Two strictly correlated electrons in a row of two model atoms

On a continuous line, the density ρ is a sum of normalized peaks, with weights 0.5 for exp(−|x|) and 1.5 for exp(−1.5|x − 2|). Pairs at distance d repel with w = exp(−d/4). V is the least mean repulsion of any plan, a joint distribution of the two positions with density ρ.

Bounds on the repulsion are rounded outwards (lower ones down, upper ones up). Gaps come from the printed numbers.

Let N(x) be the mean number to the left of x. For falling, convex w, Seidl's plan is optimal (Colombo, De Pascale and Di Marino): draw t uniformly from (0, 1), and put the electrons where N(x) = t and t + 1. It keeps the count in every interval as steady as whole numbers allow. Here the electrons' territories meet at x = 1.78.

To bound its energy, cut t into K equal slices. Since w is convex, a pair's mean repulsion in a slice is at least w at its mean distance (Jensen), and at most the chord of w there, drawn across all distances that the positions' ranges allow (w at the least, if they are unbounded). For K = 5, with the chords from unrounded positions:
t | ranges of the positions | mean positions | repulsion ≥ | ≤
0 to 0.2 | −∞ to −0.34, 1.78 to 1.99 | −1.30, 1.89 | 0.450 | 0.588
0.2 to 0.4 | −0.34 to 0.40, 1.99 to 2.18 | 0.04, 2.08 | 0.600 | 0.605
0.4 to 0.6 | 0.40 to 1.07, 2.18 to 2.46 | 0.75, 2.31 | 0.677 | 0.683
0.6 to 0.8 | 1.07 to 1.50, 2.46 to 2.93 | 1.30, 2.66 | 0.711 | 0.717
0.8 to 1 | 1.50 to 1.78, 2.93 to ∞ | 1.65, 3.62 | 0.611 | 0.752

Averaging over the slices, with the last upper bound standing for V in gap/V:
K | V ≥ | V ≤ | gap/V | time
1 | 0.603 | 1.000 | 65% | <0.01 s
2 | 0.606 | 0.827 | 36% | <0.01 s
5 | 0.6098 | 0.6690 | 9.6% | 0.01 s
20 | 0.6130 | 0.6232 | 1.7% | 0.04 s
100 | 0.61378 | 0.61522 | 0.23% | 0.2 s
500 | 0.613894 | 0.614102 | 0.034% | 0.7 s

The dual certificate is the Kantorovich potential u, whose slope at x is the leftward force from the other electron when one is at x. With u(−∞) = 0, uncertified and from unrounded positions:
x | ρ | N(x) | the other | u′ | u
−3 | 0.013 | 0.013 | 1.8 | 0.075 | 0.302
−2.5 | 0.022 | 0.021 | 1.8 | 0.085 | 0.342
−2 | 0.037 | 0.036 | 1.8 | 0.096 | 0.388
−1.5 | 0.062 | 0.060 | 1.9 | 0.108 | 0.439
−1 | 0.10 | 0.100 | 1.9 | 0.121 | 0.496
−0.5 | 0.18 | 0.169 | 2.0 | 0.135 | 0.560
0 | 0.31 | 0.287 | 2.1 | 0.149 | 0.631
0.5 | 0.27 | 0.427 | 2.2 | 0.163 | 0.709
1 | 0.34 | 0.575 | 2.4 | 0.176 | 0.794
1.5 | 0.59 | 0.798 | 2.9 | 0.175 | 0.883
2 | 1.2 | 1.216 | −0.3 | −0.142 | 0.902
2.5 | 0.55 | 1.625 | 1.1 | −0.178 | 0.820
3 | 0.26 | 1.820 | 1.5 | −0.173 | 0.732
3.5 | 0.13 | 1.913 | 1.7 | −0.158 | 0.649
4 | 0.061 | 1.958 | 1.7 | −0.142 | 0.574
4.5 | 0.029 | 1.980 | 1.8 | −0.126 | 0.507
5 | 0.014 | 1.990 | 1.8 | −0.112 | 0.447

Moving the peaks, with their shapes fixed (K = 200):
centres | V ≥ | V ≤
0, 1 | 0.66858 | 0.66928
0, 1.5 | 0.64259 | 0.64326
0, 3 | 0.55680 | 0.55736
0, 4 | 0.50674 | 0.50725